Weighted clusters for the spin-1/2 Heisenberg model in a field on a modulated diamond lattice, J = (0.2, 0.2, 0.5, 1), h = 0.6

Spins 1/2 sit on an infinite diamond lattice with a periodic pattern of couplings. Its 3D cell has four sites (A1 to A4), and A4(0,0,−1) is A4 shifted by (0,0,−1) cells. Each cell's eight bonds form four symmetry classes:
class 1, J₁ = 0.2: A1–A2, A3–A4 (making dimers)
class 2, J₂ = 0.2: A1–A3, A2–A4(0,0,−1) (making dimers)
class 3, J₃ = 0.5: A1–A2(0,−1,0), A3–A4(0,−1,0) (making dimers)
class 4, J₄ = 1: A1–A2(−1,0,0), A3–A4(1,−1,0) (making dimers)
H = Σ J Sᵢ·Sⱼ − h Σ Sᶻᵢ counts each bond once, with h = 0.6 and ħ = 1. Bound the ground-state energy per site, e.

Bounds are rounded outwards (lower ones down, upper ones up). Unless stated otherwise, gaps and percentages come from the printed numbers.

Let c₁, c₂, c₃, c₄ be the means of ⟨S·S⟩ over each class and m that of ⟨Sᶻ⟩ over the sites. Then e = 0.1 c₁ + 0.1 c₂ + 0.25 c₃ + 0.5 c₄ − 0.6 m. Let each bond take the field (6/19)|J| from each end. One bond splits by its total Sᶻ, with levels −0.15, 0.05, −1/76, 43/380 in classes 1 and 2; −0.375, 0.125, −5/152, 43/152 in class 3; −0.75, 0.25, −5/76, 43/76 in class 4. Term by term, e ≥ −0.15 − (1/2) × 0.375 − (1/2) × 0.75 = −0.7125.

Any state bounds e from above. These repeat a unit along the given cell vectors, perhaps with commuting or disjoint gates on top, so that interval arithmetic can evaluate them on the infinite lattice.
optimized unit | repeated by | e ≤
four unentangled spins | (1,0,0) (0,1,0) (0,0,1) | −0.2848
four spins with 8 commuting gates exp(−iθSᶻSᶻ), one a bond, in local axes | (1,0,0) (0,1,0) (0,0,1) | −0.3885
two 10-site clusters | (2,−1,1) (1,1,0) (1,−1,−1) | −0.3925
two 10-site clusters joined by three 4-site gates | (2,−1,1) (1,1,0) (1,−1,−1) | −0.3956

For Anderson's cluster bound, spread one cell's total couplings, 0.4 for c₁, 0.4 for c₂, 1 for c₃, 2 for c₄ and −2.4 for m, over the matching terms in a cluster, to make an operator W. Averaged over its symmetry copies, ⟨W⟩ = 4e in the ground state, so e ≥ λ/4 for its lowest eigenvalue λ. The weights can be tuned, and other terms added with weights that cancel over equivalent places, since neither changes that average. These are five of 38 clusters tried with tuned weights, each the best trade-off of bound and simplicity in its size range, except IV, picked as a weaker contrast:
I, A1 with its four neighbours and two further sites: A1, A2(−1,0,0), A2(0,−1,0), A2, A3, A1(−1,0,0), A1(1,−1,0)
II, A1 with its four neighbours and four further sites: A1, A2(−1,0,0), A2(0,−1,0), A2, A3, A1(−1,0,0), A1(−1,1,0), A1(0,−1,0), A1(1,−1,0)
III, a class-1 bond with its six neighbours and four further sites: A1, A2, A1(0,1,0), A2(0,−1,0), A1(1,0,0), A2(−1,0,0), A3, A4(0,0,−1), A1(−1,1,0), A2(1,−1,0), A1(1,−1,0), A2(−1,1,0)
IV, a hexagon with six of its twelve neighbours: A1, A2, A1(0,1,0), A3(0,1,0), A4, A3, A1(1,0,0), A3(−1,1,0), A2(−1,0,0), A4(1,−1,0), A4(1,0,0), A2(−1,1,0)
V, a class-1 bond with its six neighbours and six further sites: A1, A2, A1(0,1,0), A2(0,−1,0), A1(1,0,0), A2(−1,0,0), A3, A4(0,0,−1), A1(−1,1,0), A2(1,−1,0), A1(1,−1,0), A2(−1,1,0), A3(0,1,0), A4(0,−1,−1)

The table has certified lower bounds on e, with the number of free weights in brackets. The gap is from a row's best bound to the best trial state's energy, relative to that energy's magnitude, 0.3956.
cluster | sites | bonds by class | equal weights | tuned weights | added pair terms | added three-site terms | gap | seconds
I | 7 | 2+1+1+2 | −0.5431 | −0.4338 (8) | −0.4304 (16) | −0.4297 (32) | 8.6% | 0.7
II | 9 | 3+1+2+2 | −0.5630 | −0.4297 (12) | −0.4253 (40) | −0.4226 (128) | 6.8% | 12
III | 12 | 3+2+4+4 | −0.4991 | −0.4241 (8) | −0.4207 (24) | −0.4182 (76) | 5.7% | 32
IV | 12 | 2+2+2+6 | −0.4517 | −0.4272 (8) | −0.4243 (32) | −0.4227 (80) | 6.9% | 10
V | 14 | 3+4+4+4 | −0.5266 | −0.4224 (10) | −0.4182 (40) | not run | 5.7% | 30
On III, tuned weights close 72% of the gap from −0.4991, added pair terms 3.3% and added three-site terms 2.4%.

Number the sites of III from 1 to 12. Each row's terms share its weight evenly.
for | terms | equal weight | mean in a ground state of that W | tuned weight
c₁ | 1–2 | 2/15 | −0.066 | 0.4
c₁ | 9–12, 10–11 | 4/15 | −0.116 | 0
c₂ | 1–7, 2–8 | 0.4 | −0.078 | 0.4
c₃ | 1–4, 2–3 | 0.5 | −0.119 | 0.81
c₃ | 5–10, 6–9 | 0.5 | −0.137 | 0.19
c₄ | 1–6, 2–5 | 1 | −0.683 | 1.56
c₄ | 3–12, 4–11 | 1 | −0.715 | 0.44
m | 1, 2 | −0.4 | 0.031 | −1.03
m | 3, 4 | −0.4 | 0.062 | −0.35
m | 5, 6 | −0.4 | 0.014 | −0.72
m | 7, 8 | −0.4 | 0.484 | −0.03
m | 9, 10 | −0.4 | 0.454 | −0.02
m | 11, 12 | −0.4 | −0.045 | −0.25
Equal weights let m be −0.045 on site 11 but 0.484 on the equivalent site 7. Tuning gives these two terms the weights −0.13 and −0.015, and both means become 0.058 in a mixture of the tuned W's lowest states. For total Sᶻ = −1, 0, 1, 2, 3, W's lowest levels are −1.6619, −1.6960, −1.6965, −1.6826, −1.6309, and no other sector goes below the least of them. With these rounded weights, interval Cholesky factorization proves W ≥ −1.6965, so e ≥ −0.4242. The table's −0.4241 comes from a separate certificate, with the weights tuned to seven decimals.

That optimum still tells apart operators that the lattice makes equivalent. Added terms equalize the sets (a), (b) and (c) in turn, each the best of up to four tried, using four of the 16 further free weights.
set | added terms | mean just before its turn | weight
(a) | SˣSˣ + SʸSʸ on 5–7, 6–8 | −0.133 | 0.09
(a) | SˣSˣ + SʸSʸ on 7–11, 8–12 | −0.197 | −0.09
(b) | SˣSˣ + SʸSʸ on 1–9, 2–10 | 0.152 | 0.15
(b) | SˣSˣ + SʸSʸ on 1–11, 2–12 | 0.128 | −0.34
(b) | SˣSˣ + SʸSʸ on 3–5, 4–6 | 0.145 | 0.19
(c) | Sᶻ₁Sᶻ₂ | −0.035 | −0.14
(c) | Sᶻ₉Sᶻ₁₂, Sᶻ₁₀Sᶻ₁₁ | −0.008 | 0.14
The 13 earlier weights are now 0.45, −0.05, 0.4, 0.76, 0.24, 1.71, 0.29, −1.08, −0.26, −0.82, −0.03, −0.03, −0.18. With this rounding, W ≥ −1.6887, so e ≥ −0.4222, a gain of 0.002. With unrounded weights, the three steps bring 32%, 42% and 26% of the gain. The table's −0.4207 comes from a separate certificate, with all 24 free weights tuned to seven decimals.

The best lower bound is the table's entry for III with added three-site terms, whose certificate isn't printed. So −0.4182 ≤ e ≤ −0.3956, which is 0.1108 to 0.1334 below the unentangled state's −0.2848. Diagonalizing 16 sites with periods (2,0,0) (1,0,1) (1,−2,0) gives an uncertified −0.4094.
uncertified mean | optimum of cluster III | best trial state | difference × coefficient in e
c₁ | −0.1456 | −0.0799 | 0.0066
c₂ | −0.2314 | −0.0800 | 0.0151
c₃ | −0.2408 | −0.2084 | 0.0081
c₄ | −0.5755 | −0.5882 | −0.0064
m | 0.0542 | 0.0559 | −0.0010
The last column adds up to 0.0224, which differs from cluster III's gap of 0.0226 owing to rounding.

Retuning cluster III, without added terms, at other values of h gives these bounds, beside some of its uncertified means:
h | e ≥ | m
0 | −0.4123 | 0.00
0.2 | −0.4130 | 0.01
0.4 | −0.4162 | 0.03
0.8 | −0.4396 | 0.09
1 | −0.4639 | 0.15
1.4 | −0.5431 | 0.25
Used as a trial state at another h, the original ground state has energy e + (−m)(h − 0.6), which can't be below that row's bound. Since e ≤ −0.3956, h = 1 gives m ≤ (−0.4639 + 0.3956)/(−0.4) ≤ 0.171 and h = 0 gives m ≥ (−0.4123 + 0.3956)/0.6 ≥ −0.028.